The scattering parameter of the finite-range potential (1 − r)³ in two dimensions, |m| = 1, bounded by its Born series

In the continuum in two dimensions, H = −∇² + g v(r) (ħ = 1, mass ½), with v(r) = (1 − r)³ for r < 1 and v = 0 beyond. At zero energy and |m| = 1 the radial function R approaches r − a/r. How tightly do N Born terms confine a at g = 800 and g = −41, and what changes with |m| = 2?

Bounds are rounded outwards (lower ones down, upper ones up), as is the limit on the eigenvalues x, but coefficients in formulas go to the nearest. Percentages, except shares of μ, come from the printed numbers.

Expand R/r = Σ(−g)ⁿfₙ from the free solution f₀ = 1. Later orders are bounded and solve −fₙ₊₁″ − 3fₙ₊₁′/r = v fₙ with fₙ₊₁′(1) = −2fₙ₊₁(1). Then a = m₀g − m₁g² + m₂g³ − …, with mₙ = fₙ₊₁(1).

v f₀ = 1 − 3r + 3r² − r³
f₁ = 1/40 − r²/8 + r³/5 − r⁴/8 + r⁵/35
m₀ = 1/280 ≈ 0.003571429
v f₁ = 1/40 − 3r/40 − r²/20 + 11r³/20 − 11r⁴/10 + 79r⁵/70 − 37r⁶/56 + 59r⁷/280 − r⁸/35
f₂ = 121/282240 − r²/320 + r³/200 + r⁴/480 − 11r⁵/700 + 11r⁶/480 − 79r⁷/4410 + 37r⁸/4480 − 59r⁹/27720 + r¹⁰/4200
m₁ = 7/158400 ≈ 0.00004419192
m₂ = 39707/64038374400, m₃ ≈ 8.929551×10⁻⁹, m₄ ≈ 1.294253×10⁻¹⁰, m₅ ≈ 1.879059×10⁻¹², m₆ ≈ 2.729352×10⁻¹⁴

These are moments of a positive measure μ on the eigenvalues x of the Birman–Schwinger kernel K = √v (−∇²)⁻¹ √v, and a = ∫ g dμ/(1 + gx). Here Tr K = 1/40 = 0.025 and Tr K² = 41/176400 ≈ 0.00023243, which exceeds each x², so 0 < x < 1/65. For g > −65, Jensen's inequality for dμ shows that (g/280)/(1 + 49g/3960) is below a for repulsion and above it for attraction. For x dμ it gives a ≤ g/280 − (7g²/158400)/(1 + 0.0140308g). For (1 − 65x)dμ, whose mean is (m₁ − 65m₂)/(m₀ − 65m₁) ≈ 0.00556355, it gives a ≥ 0.00109490g/(1 + 0.00556355g) + 0.00247652g/(1 + g/65). With m₀m₂ − m₁² ≈ 2.6154×10⁻¹⁰, m₀m₃ − m₁m₂ ≈ 4.4900×10⁻¹² and m₁m₃ − m₂² ≈ 1.0152×10⁻¹⁴, the two-point Gauss rule sharpens the first formula to (g/280 + 0.0000171217g²)/(1 + 0.0171678g + 0.0000388159g²). Decimals are shown rounded, while these formulas, the Born sums and the bounds use unrounded ones. The tables use such rules for N moments, fixing nodes at the ends of the range as needed (Radau, Lobatto), and gaps are relative to a as found by direct integration.

At g = 800 the series diverges, its radius being below m₀/m₁ ≈ 80.82:
N | Born sum | lower | upper | gap
1 | 2.857 | 0.214 | 2.86 | 718%
2 | −25.43 | 0.262 | 0.732 | 127%
3 | 292.0 | 0.309 | 0.544 | 64%
4 | −3366 | 0.349 | 0.481 | 36%
5 | 39040 | 0.352 | 0.383 | 8.4%
6 | −453500 | 0.3666 | 0.381 | 3.9%
7 | 5270000 | 0.3669 | 0.36946 | 0.69%
Direct integration (uncertified) gives 0.36866, so the upper bound has 85% of the slack at N = 4. The hard sphere's a ≤ 1 beats the upper bound up to N = 1.

At g = −41 the sector has no bound state, since 41 < 65:
N | Born sum | lower | upper | gap
1 | −0.1464 | −0.397 | −0.146 | 77%
2 | −0.2207 | −0.348 | −0.297 | 16%
3 | −0.2634 | −0.3332 | −0.3213 | 3.7%
4 | −0.2887 | −0.3285 | −0.32555 | 0.91%
5 | −0.3037 | −0.32600 | −0.325736 | 0.081%
6 | −0.3126 | −0.325764 | −0.32574744 | 0.0051%
Direct integration (uncertified) gives −0.32574769, so the four-term sum misses by 11% and the Gauss rule by 0.061%.

With |m| = 2, R approaches r² − a/r², R/r² = Σ(−g)ⁿfₙ, f₀ = 1 and −fₙ₊₁″ − 5fₙ₊₁′/r = v fₙ with fₙ₊₁′(1) = −4fₙ₊₁(1):
v f₀ = 1 − 3r + 3r² − r³
f₁ = 1/80 − r²/12 + r³/7 − 3r⁴/32 + r⁵/45
m₀ = 1/2016 ≈ 0.0004960317
v f₁ = 1/80 − 3r/80 − 11r²/240 + 213r³/560 − 173r⁴/224 + 8219r⁵/10080 − 1649r⁶/3360 + 77r⁷/480 − r⁸/45
f₂ = 3221/33868800 − r²/960 + r³/560 + 11r⁴/7680 − 71r⁵/8400 + 173r⁶/13440 − 8219r⁷/776160 + 1649r⁸/322560 − 77r⁹/56160 + r¹⁰/6300
m₁ = 19/11531520 ≈ 1.647658×10⁻⁶
m₂ ≈ 7.351097×10⁻⁹, m₃ ≈ 3.581078×10⁻¹¹
Now Tr K = 1/80 = 0.0125 and Tr K² = 23/677376 ≈ 0.000033955, so 0 < x < 1/171. For g > −171, 0.000311330g/(1 + 0.00182292g) + 0.000184702g/(1 + g/171) ≤ a ≤ g/2016 − (19g²/11531520)/(1 + 0.00446154g). At g = 800 that is 0.127 ≤ a ≤ 0.167, around the integrated 0.1411, a gap of 28% instead of 64%. The Gauss rule (g/2016 + 1.36132×10⁻⁶ g²)/(1 + 0.00606611g + 5.32985×10⁻⁶ g²) gives a ≥ 0.1368. Numerically, the largest x is 1/194.7 instead of 1/68.83, and its share of μ 51% instead of 81%.